Choosing moments to bound the energy of a nine-site piece of the triangular lattice in the Hubbard model

The sites, with one orbital each, lie on a triangular grid:

 1   2   3       4
       5   6   7   8
                 9

The 12 nearest-neighbour bonds are 1–2–3, 5–6–7–8–9, 2–5, 3–5, 3–6, 4–7, 4–8 and 7–9. The Hamiltonian is H = −t Σ hᵢⱼ + U Σ nᵢ↑nᵢ↓, where hᵢⱼ = Σσ (c†ᵢσ cⱼσ + h.c.) hops along a bond. Here t = 1 and U = 6, so energies are in units of t.

E₀ is the lowest energy of this finite lattice model with eight electrons. Which of nine families of constraints raise a lower bound on it most cheaply?

Bounds are rounded outwards (lower ones down, upper ones up), and in the table of candidates, shares between 1.5% and 2% are rounded down. Unless stated otherwise, gaps and percentages come from the printed numbers.

The one-electron levels are −2.896, −2.429, −0.766, 0, 0.291, 1, 1.213, 1.534 and 2.053, so eight free electrons close a shell below a gap of 0.291, at a total of −12.18. With the interaction, the best determinant found, which breaks spin symmetry with |n↑ − n↓| up to 0.94, gives E₀ ≤ −4.829, and a Lanczos vector of spin 0 over 15,876 determinants gives E₀ ≤ −6.194. Their difference, 1.365, serves as the correlation energy.

A ground state makes the matrix ⟨A†B⟩ positive semidefinite for A, B in any list of operators, and has ⟨A†(Σnᵢ − 8)⟩ = 0, so the least ⟨H⟩ under these conditions is a lower bound. The first list has 1, cᵢσ, nᵢ, nᵢ↑nᵢ↓, cᵢ↑cᵢ↓, the spins Sᵢ and their adjoints. Averaging over spin rotations and the four permutations of the sites that preserve H leaves 173 unknown moments, and the bound is −11.940. No state has the optimal moments found. They make site 2 empty, single and double with probabilities p₀ = 0.000, p₁ = 1.000 and p₂ = 0.000, for which Cauchy–Schwarz limits √(⟨h₁₂⟩² + ⟨h₂₃⟩² + ⟨h₂₅⟩²) to √(8p₁)(√p₀ + √p₂) = 0.00, yet they have √(1.566² + 0.782² + 0.782²) = 1.92.

At site 2 the equations of motion are
  [c₂↑, H] = −c₁↑ − c₃↑ − c₅↑ + 6n₂↓c₂↑,
  [n₂↓c₂↑, H] = 6n₂↓c₂↑ − (n₂↓c₁↑ − S⁻₂c₁↓ + c†₁↓c₂↑c₂↓) − (n₂↓c₃↑ − S⁻₂c₃↓ + c†₃↓c₂↑c₂↓) − (n₂↓c₅↑ − S⁻₂c₅↓ + c†₅↓c₂↑c₂↓).
They suggest some of these nine candidates, each taken together with adjoints, spin-rotated images and i ↔ j:
- Hubbard operators: nᵢ↓cᵢ↑ on the 9 sites
- bond hops: c†ᵢσ cⱼσ′ on the 12 bonds
- bond pairs: cᵢσ cⱼσ′ on the 12 bonds
- spin-dressed electrons: Sᶻᵢcⱼ↑ + S⁻ᵢcⱼ↓ on the 12 bonds
- charge-dressed electrons: nᵢcⱼ↑ on the 12 bonds
- spin-3/2 operators: S⁺ᵢcⱼ↓ on the 12 bonds
- spin-dressed Hubbard operators: Sᶻᵢ(nⱼ↓ − ½)cⱼ↑ + S⁻ᵢ(nⱼ↑ − ½)cⱼ↓ on the 12 bonds
- distant charge dressings: nᵢcₖ↑ on the 9 pairs i, k two bonds apart
- three-site density matrices: ρ ⪰ 0 on the 15 connected triples

Each round tries every candidate left. The table gives the share of the remaining gap that it closes, and in brackets the moments that it adds. Of those that close at least 2% and a third of the round's largest share, the best per added moment is kept. A row ends when its family is kept. We stop after six rounds. Figures for sets whose bounds aren't printed use unrounded values.

candidate | round 1 | round 2 | round 3 | round 4 | round 5 | round 6
Hubbard operators | 76% (67)
bond hops | 71% (246) | 26% (231) | 9% (198) | 1.6% (198) | 1% (146) | 0.1% (146)
bond pairs | 42% (123) | 3% (108) | 0% (94) | 0% (94) | 4% (61) | 1% (61)
spin-dressed electrons | 0% (219) | 62% (268)
charge-dressed electrons | 42% (215) | 21% (264) | 17% (400) | 18% (400) | 14% (304) | 12% (444)
spin-3/2 operators | 0% (164) | 0% (148) | 18% (66)
spin-dressed Hubbard operators | 0% (243) | 21% (268) | 29% (384) | 30% (384) | 42% (306)
distant charge dressings | 1% (138) | 10% (180) | 12% (334) | 9% (334) | 7% (286) | 9% (386)
three-site density matrices | 69% (616) | 53% (576) | 51% (474) | 40% (474)

round | added | moments | largest block | seconds for the kept set | E₀ ≥ | gap/correlation energy
1 | Hubbard operators | 240 | 14 | 0.04 | −7.584 | 102%
2 | spin-dressed electrons | 508 | 29 | 0.1 | −6.721 | 39%
3 | spin-3/2 operators | 574 | 29 | 0.2 | −6.627 | 32%
4 | three-site density matrices | 1048 | 29 | 0.7 | −6.454 | 19%
5 | spin-dressed Hubbard operators | 1354 | 44 | 1.5 | −6.346 | 11%
6 | charge-dressed electrons | 1798 | 59 | 2.7 | −6.328 | 9.8%

The spin-dressed electrons work together with the Hubbard operators: they raise the bound by under 0.001 in round 1, but by 0.863 in round 2. Once the Hubbard operators are in, the gain from bond hops falls from 4.092 to 0.362. Leaving one family out of the final set multiplies its gap by 4.2 (Hubbard operators), 2.4 (spin-dressed electrons), 1.00 (spin-3/2 operators), 1.89 (three-site density matrices), 1.67 (spin-dressed Hubbard operators) and 1.13 (charge-dressed electrons).

Here are some uncertified moments of the optima found, beside the symmetry-averaged trial state's. Spin correlations are left out where the energy needn't fix them yet.

moment | round 1 | round 2 | round 6 | trial state
⟨n₁⟩ | 0.952 | 0.977 | 0.986 | 0.984
⟨n₂⟩ | 0.856 | 0.926 | 0.938 | 0.942
⟨n₃⟩ | 0.932 | 0.806 | 0.783 | 0.764
⟨n₄⟩ | 0.881 | 0.943 | 0.929 | 0.938
⟨n₆⟩ | 0.844 | 0.885 | 0.861 | 0.834
⟨n₁↑n₁↓⟩ | 0.023 | 0.032 | 0.038 | 0.039
⟨n₂↑n₂↓⟩ | 0.049 | 0.058 | 0.067 | 0.066
⟨n₃↑n₃↓⟩ | 0.051 | 0.041 | 0.043 | 0.040
⟨n₄↑n₄↓⟩ | 0.027 | 0.039 | 0.036 | 0.035
⟨n₆↑n₆↓⟩ | 0.033 | 0.051 | 0.058 | 0.056
⟨h₁₂⟩ | 1.013 | 0.935 | 0.956 | 1.005
⟨h₂₃⟩ | 0.766 | 0.653 | 0.607 | 0.541
⟨h₃₅⟩ | 0.749 | 1.017 | 1.096 | 1.174
⟨h₃₆⟩ | 0.790 | 0.720 | 0.753 | 0.762
⟨h₄₇⟩ | 0.787 | 0.667 | 0.696 | 0.694
⟨S₁·S₂⟩ | – | −0.450 | −0.481 | −0.527
⟨S₂·S₃⟩ | – | −0.157 | −0.100 | −0.067
⟨S₃·S₅⟩ | – | −0.308 | −0.314 | −0.356
⟨S₃·S₆⟩ | – | −0.176 | −0.126 | −0.108

The mean occupations per one-electron orbital, each rounded on its own, are:

level | round 1 | round 2 | round 6 | trial state
−2.896 | 1.901 | 1.787 | 1.787 | 1.769
−2.429 | 1.871 | 1.749 | 1.750 | 1.740
−0.766 | 1.418 | 1.524 | 1.547 | 1.553
0.000 | 1.000 | 1.185 | 1.005 | 1.000
0.291 | 0.785 | 0.841 | 0.893 | 0.855
1.000 | 0.558 | 0.298 | 0.235 | 0.178
1.213 | 0.355 | 0.284 | 0.383 | 0.478
1.534 | 0.111 | 0.208 | 0.249 | 0.256
2.053 | 0.002 | 0.124 | 0.151 | 0.172

With the multipliers checked in interval arithmetic, the families kept give −6.328 ≤ E₀ ≤ −6.194. For other values of U, here is the bracket with the first list and Hubbard operators, and the share of it that one more family closes.

U | −8 | −2 | 1 | 2 | 4 | 8 | 16
E₀ ≤ | −35.698 | −16.703 | −10.370 | −9.069 | −7.288 | −5.487 | −4.191
E₀ ≥ | −36.726 | −17.128 | −10.737 | −9.755 | −8.441 | −6.962 | −5.622
bond hops | 13% | 25% | 21% | 22% | 27% | 24% | 17%
bond pairs | 0% | 0% | 0% | 0% | 1% | 4% | 2%
spin-dressed electrons | 15% | 32% | 53% | 57% | 62% | 62% | 62%
charge-dressed electrons | 44% | 36% | 17% | 19% | 22% | 20% | 23%
spin-3/2 operators | 0% | 0% | 0% | 0% | 0% | 0% | 0%
spin-dressed Hubbard operators | 11% | 16% | 9% | 11% | 16% | 26% | 40%
distant charge dressings | 5% | 20% | 15% | 11% | 10% | 10% | 12%
three-site density matrices | 46% | 43% | 44% | 42% | 48% | 57% | 67%